¹⁹F in the d5/2–s1/2–d3/2 shell model with a surface delta force, spin 11/2

¹⁹F is modelled as one proton and two neutrons outside an inert ¹⁶O core, in the finite basis of the orbits 0d5/2, 1s1/2 and 0d3/2 at ε = 0, 0.9 and 5.1 MeV. They interact only through the surface delta force −4πA δ(Ω₁₂), with all radial integrals set to 1 and A = 1.2 MeV for pairs of isospin 0 and 1 MeV for isospin 1. Bound E, the lowest of the 6 levels with spin I = 11/2.

Bounds are rounded outwards (lower ones down, upper ones up). Gaps come from the printed numbers.

Diagonal elements of the interaction V, in MeV:
d5/2–d5/2, J = 0…5: −3.00, −1.95, −0.69, −1.10, −0.29, −1.71
d5/2–s1/2, J = 2, 3: −0.96, −2.40 (T = 0) and −1.20, 0 (T = 1)
d5/2–d3/2, J = 1…4: −4.32, −1.71, −0.89, −1.71 (T = 0) and 0, −0.34, 0, −1.14 (T = 1)
s1/2–s1/2, J = 0, 1: −1.00, −1.20
s1/2–d3/2, J = 1, 2: −2.40, −1.44 (T = 0) and 0, −0.80 (T = 1)
d3/2–d3/2, J = 0…3: −2.00, −1.44, −0.40, −1.44
Between J = 0 pairs in d5/2, s1/2, d3/2, V ≈ [−3.00, −1.73, −2.45; −1.73, −1.00, −1.41; −2.45, −1.41, −2.00].

Average over all determinants of protons (d5/2)¹, neutrons (d5/2)². Pair counts times means of the unrounded V, isospin 0 then 1, are (7/6)·(−1.543) + (11/6)·(−0.600) for d5/2–d5/2. With Σε = 0, this centroid, taken without regard to spin, is −2.90.

H is the sum over 3 pairs of V + (ε₁ + ε₂)/2, whose lowest eigenvalues, with their (J, T), are at least −5.609 (1, 0), −4.814 (0, 1), −3.568 (3, 0) and −2.331 (2, 1). So E ≥ 3·(−5.609) ≥ −16.83.

Minimizing ⟨H⟩ over two-body density matrices that obey necessary conditions gives a lower bound. Coupled to good angular momentum, the matrix has 63 entries, with ⟨I²⟩ = 143/4 (which fixes the spin only on average) and ⟨T²⟩ ≥ 3/4. D, Q and G require ⟨O†O⟩ ≥ 0 for O = aa, a†a† and a†a, and T1 and T2 require ⟨O†O + OO†⟩ ≥ 0 for a†a†a† and a†a†a, in blocks labelled by the rank and isospin of O. Where a row's optimum clearly violates a block not yet imposed, one is named.
conditions | blocks, largest size | E ≥ | gap | violated eigenvalue | time
D | 10, 5 | −6.54 | 45% | G(1, 0): −0.058 | 40 ms
DQ | 20, 5 | −6.54 | 45% | G(1, 0): −0.058 | 90 ms
DG | 22, 8 | −6.08 | 38% | T2(3/2, 3/2): −0.0092 | 0.2 s
DQG | 32, 8 | −6.08 | 38% | T2(3/2, 3/2): −0.0092 | 0.1 s
+T1 | 45, 22 | −6.08 | 38% | T2(3/2, 3/2): −0.0092 | 0.3 s
+T2 | 60, 66 | −5.90 | 36% | – | 2 s
From above, diagonalization (8 states, 20 ms) gives −3.31. So −5.90 ≤ E ≤ −3.31 MeV, with the lower bound from the +T2 row, whose own certificate isn't printed. Gaps to that upper bound are shares of 7.20 MeV, the depth of V's lowest eigenvalue.

In the trial state, the DQG certificate's squares make up its gap of 2.77 MeV (D 55%, G 45%). Of its 12 G blocks, these matter most. Listed, from unrounded values, are the lowest eigenvalue at the DQ optimum, the MeV lost if the block is dropped, its squares' value in the trial state, and the main transitions in its leading square.
block | eigenvalue | loss | value | transitions
(1, 0) | −0.06 | 0.28 | 0.72 | 71% d3/2→d5/2, 17% s1/2→s1/2, 9% d3/2→d3/2
(2, 0) | −0.02 | 0.090 | 0.53 | 66% d3/2→s1/2, 28% s1/2→d3/2, 5% s1/2→d5/2

The orbits' occupations (uncertified), and the number of pairs in the fullest J = 0 isotriplet:
optimum | d5/2 | s1/2 | d3/2 | pairs
DQ | 2.61 | 0.23 | 0.16 | 0.78
DQG | 2.69 | 0.17 | 0.15 | 0.53
+T1 | 2.69 | 0.17 | 0.15 | 0.53
+T2 | 2.71 | 0.17 | 0.11 | 0.44
diagonalization | 2.61 | 0.38 | 0.01 | 0

The lowest level of each of these spins, with the same H, has these two lower bounds and upper bound:
I | DQG | +T2 | E ≤
1/2 | −11.59 | −11.45 | −10.47
3/2 | −11.50 | −11.35 | −8.55
5/2 | −10.97 | −10.72 | −9.78
7/2 | −9.89 | −9.59 | −5.15
9/2 | −8.24 | −8.01 | −6.24
11/2 | −6.08 | −5.90 | −3.31
13/2 | −3.19 | −3.19 | −3.18
These figures can't order I = 3/2 or 5/2 against I = 1/2. Above the I = 1/2 level, I = 9/2 lies at 2.46 to 5.21, I = 7/2 lies at 0.88 to 6.30 and I = 11/2 lies at 4.57 to 8.14 MeV, and I = 13/2 lies above it too. A mixture of the I = 5/2 and 13/2 trial states has the same ⟨I²⟩ as I = 11/2 and an energy of at most −5.32, so no further positivity condition could lift that spin's bound above that energy.